A sum of squares for the transverse-field Ising model on two triangles that share a side

Each site has a spin ½ with Pauli matrices X, Y, Z, and a string is a product of these. Enclose the lowest eigenvalue E₀ of
  (a) H = −2Z₁Z₂ − 2Z₁Z₃ − 2Z₂Z₃ − 2Z₂Z₄ − 2Z₃Z₄ − 5X₁ − 3X₂ − 3X₃ − 5X₄
  (b) H = 2Z₁Z₂ + 2Z₁Z₃ + Z₂Z₃ + 2Z₂Z₄ + 2Z₃Z₄ − X₁ − X₂ − X₃ − X₄

Bounds are rounded outwards (lower ones down, upper ones up). Unless stated otherwise, percentages come from the rounded numbers as printed.

(a) Giving each term its own lowest eigenvalue, E₀ ≥ −26. The aim is to write the energy as a constant plus squares A†A, whose means cannot be negative. H is unchanged by the site permutations (1 4) and (2 3). Average the ground state over the group that these generate, and write ≃ between operators that then have equal means. Then H ≃ −8Z₁Z₂ − 2Z₂Z₃ − 10X₁ − 6X₂. In A†A, two strings with real coefficients leave a cross term only if they commute, and a relative factor i reverses that. Take
  A₁ = 9 − 2Z₁Z₂ − 3Z₁Z₃ − 8X₁ + iY₃Z₄
    A₁†A₁ = 159 − 36Z₁Z₂ − 54Z₁Z₃ − 144X₁ + 12Z₂Z₃ − 6Z₁X₃Z₄ ≃ 159 − 90Z₁Z₂ − 144X₁ + 12Z₂Z₃ − 6Z₁X₂Z₄
  A₂ = 10 − 4Z₂Z₃ + Z₂Z₄ − 3Z₃Z₄ − 9X₃ − 2iZ₁Y₃
    A₂†A₂ = 211 − 86Z₂Z₃ + 44Z₂Z₄ − 68Z₃Z₄ − 180X₃ + 16Z₁Z₂X₃ − 18Z₂X₃Z₄ + 12Z₁X₃Z₄ − 36Z₁Z₃ ≃ 211 − 86Z₂Z₃ − 60Z₁Z₂ − 180X₂ − 2Z₁Z₂X₃ + 12Z₁X₂Z₄
Let W = 2A₁†A₁ + A₂†A₂, and compare it with the energy term by term:
operator | coefficient in W | in 30H
Z₁Z₂ | 2·(−90) − 60 = −240 | −240
Z₂Z₃ | 2·12 − 86 = −62 | −60
X₁ | 2·(−144) = −288 | −300
X₂ | −180 | −180
Z₁X₂Z₄ | 2·(−6) + 12 = 0 | 0
Z₁Z₂X₃ | −2 | 0
1 | 2·159 + 211 = 529 | 0
So 30H ≃ W − 529 + 2Z₂Z₃ − 12X₁ + 2Z₁Z₂X₃. As ⟨W⟩ ≥ 0 and no string's mean exceeds 1 in size, E₀ ≥ (−529 − 2 − 12 − 2)/30 = −109/6 ≥ −18.1667.

For an upper bound, start from the state with X₁ = X₂ = X₃ = X₄ = 1. With c = cos θ and s = sin θ, U = exp(iθG/2) has U†PU = cP + i·sPG if P anticommutes with G. Apply U in turn for
  G = Y₂Z₃, c₁ = 24/25, s₁ = 7/25
  G = Y₁Z₂, c₂ = 24/25, s₂ = 7/25
  G = Z₂Y₄, c₃ = 24/25, s₃ = 7/25
  G = Y₃Z₄, c₄ = 24/25, s₄ = 7/25
Only products of the fixed strings have nonzero means in the starting state, so ⟨Z₁Z₂⟩ = s₂ = 7/25, ⟨Z₁Z₃⟩ = s₁s₂c₄ + c₁s₂s₃s₄ = 37632/390625, ⟨Z₂Z₃⟩ = s₁c₄ + c₁s₃s₄ = 5376/15625, ⟨Z₂Z₄⟩ = s₃ = 7/25, ⟨Z₃Z₄⟩ = s₁s₃c₄ + c₁s₄ = 5376/15625, ⟨X₁⟩ = c₂ = 24/25, ⟨X₂⟩ = c₁c₂c₃ = 13824/15625, ⟨X₃⟩ = c₁c₄ − s₁s₃s₄ = 14057/15625, ⟨X₄⟩ = c₃c₄ = 576/625. This gives ⟨H⟩ = −2·(7/25) − 2·(37632/390625) − 2·(5376/15625) − 2·(7/25) − 2·(5376/15625) − 5·(24/25) − 3·(13824/15625) − 3·(14057/15625) − 5·(576/625) ≤ −17.4500.

Hence −18.1667 ≤ E₀ ≤ −17.4500, a gap of 4.1% of the trial energy's depth below the spectrum's mean (at 0). Numerically (uncertified) E₀ ≈ −17.8526, so the upper bound has 56% of the slack. Of the unrounded lower bound's slack in the ground state, in shares rounded to add up, the squares in turn hold 25%, 3%, and the leftover terms 72%.

(b) Term by term, E₀ ≥ −13. Average as before. Then H ≃ 8Z₁Z₂ + Z₂Z₃ − 2X₁ − 2X₂. Take
  A₁ = X₁ − X₃ − iY₁Z₃ + iZ₁Y₃
    A₁†A₁ = 4 − 4X₁X₃ + 4Z₁Z₃ + 4Y₁Y₃ ≃ 4 − 4X₁X₂ + 4Z₁Z₂ + 4Y₁Y₂
  A₂ = 10 + 8Z₂Z₄ + 3Z₃Z₄ − 3X₂ − 3X₄ + 2iY₁Z₂ − 3iY₁Z₃ + iY₂Z₃
    A₂†A₂ = 205 + 160Z₂Z₄ + 60Z₃Z₄ − 60X₂ − 60X₄ + 42Z₂Z₃ − 2X₂Z₃Z₄ + 18X₂X₄ − 18Y₁Y₂ ≃ 205 + 220Z₁Z₂ − 60X₂ − 60X₁ + 42Z₂Z₃ − 2Z₁Z₂X₃ + 18X₁X₂ − 18Y₁Y₂
Let W = 9A₁†A₁ + 2A₂†A₂:
operator | in W | in 60H
Z₁Z₂ | 9·4 + 2·220 = 476 | 480
Z₂Z₃ | 2·42 = 84 | 60
X₁ | 2·(−60) = −120 | −120
X₂ | 2·(−60) = −120 | −120
X₁X₂ | 9·(−4) + 2·18 = 0 | 0
Y₁Y₂ | 9·4 + 2·(−18) = 0 | 0
Z₁Z₂X₃ | 2·(−2) = −4 | 0
1 | 9·4 + 2·205 = 446 | 0
So 60H ≃ W − 446 + 4Z₁Z₂ − 24Z₂Z₃ + 4Z₁Z₂X₃. Thus E₀ ≥ (−446 − 4 − 24 − 4)/60 = −239/30 ≥ −7.9667.

For an upper bound, take these blocks side by side (unnormalized, with Z = 1 on ↑):
  7|↑⟩ + |↓⟩ on site 1, with ⟨X₁⟩ = 7/25, ⟨Z₁⟩ = 24/25
  |↑⟩ + 6|↓⟩ on site 2, with ⟨X₂⟩ = 12/37, ⟨Z₂⟩ = −35/37
  |↑⟩ + 6|↓⟩ on site 3, with ⟨X₃⟩ = 12/37, ⟨Z₃⟩ = −35/37
  7|↑⟩ + |↓⟩ on site 4, with ⟨X₄⟩ = 7/25, ⟨Z₄⟩ = 24/25
A term's mean is the product of its parts' means in the blocks. This gives ⟨H⟩ = 2·(24/25)·(−35/37) + 2·(24/25)·(−35/37) + (−35/37)·(−35/37) + 2·(−35/37)·(24/25) + 2·(−35/37)·(24/25) − 7/25 − 12/37 − 12/37 − 7/25 ≤ −7.5786.

Hence −7.9667 ≤ E₀ ≤ −7.5786, a gap of 5.1% of the trial energy's depth below the spectrum's mean (at 0). Numerically E₀ ≈ −7.6574, so the lower bound has 80% of the slack. The squares hold 2%, 61%, and the leftover terms 37%.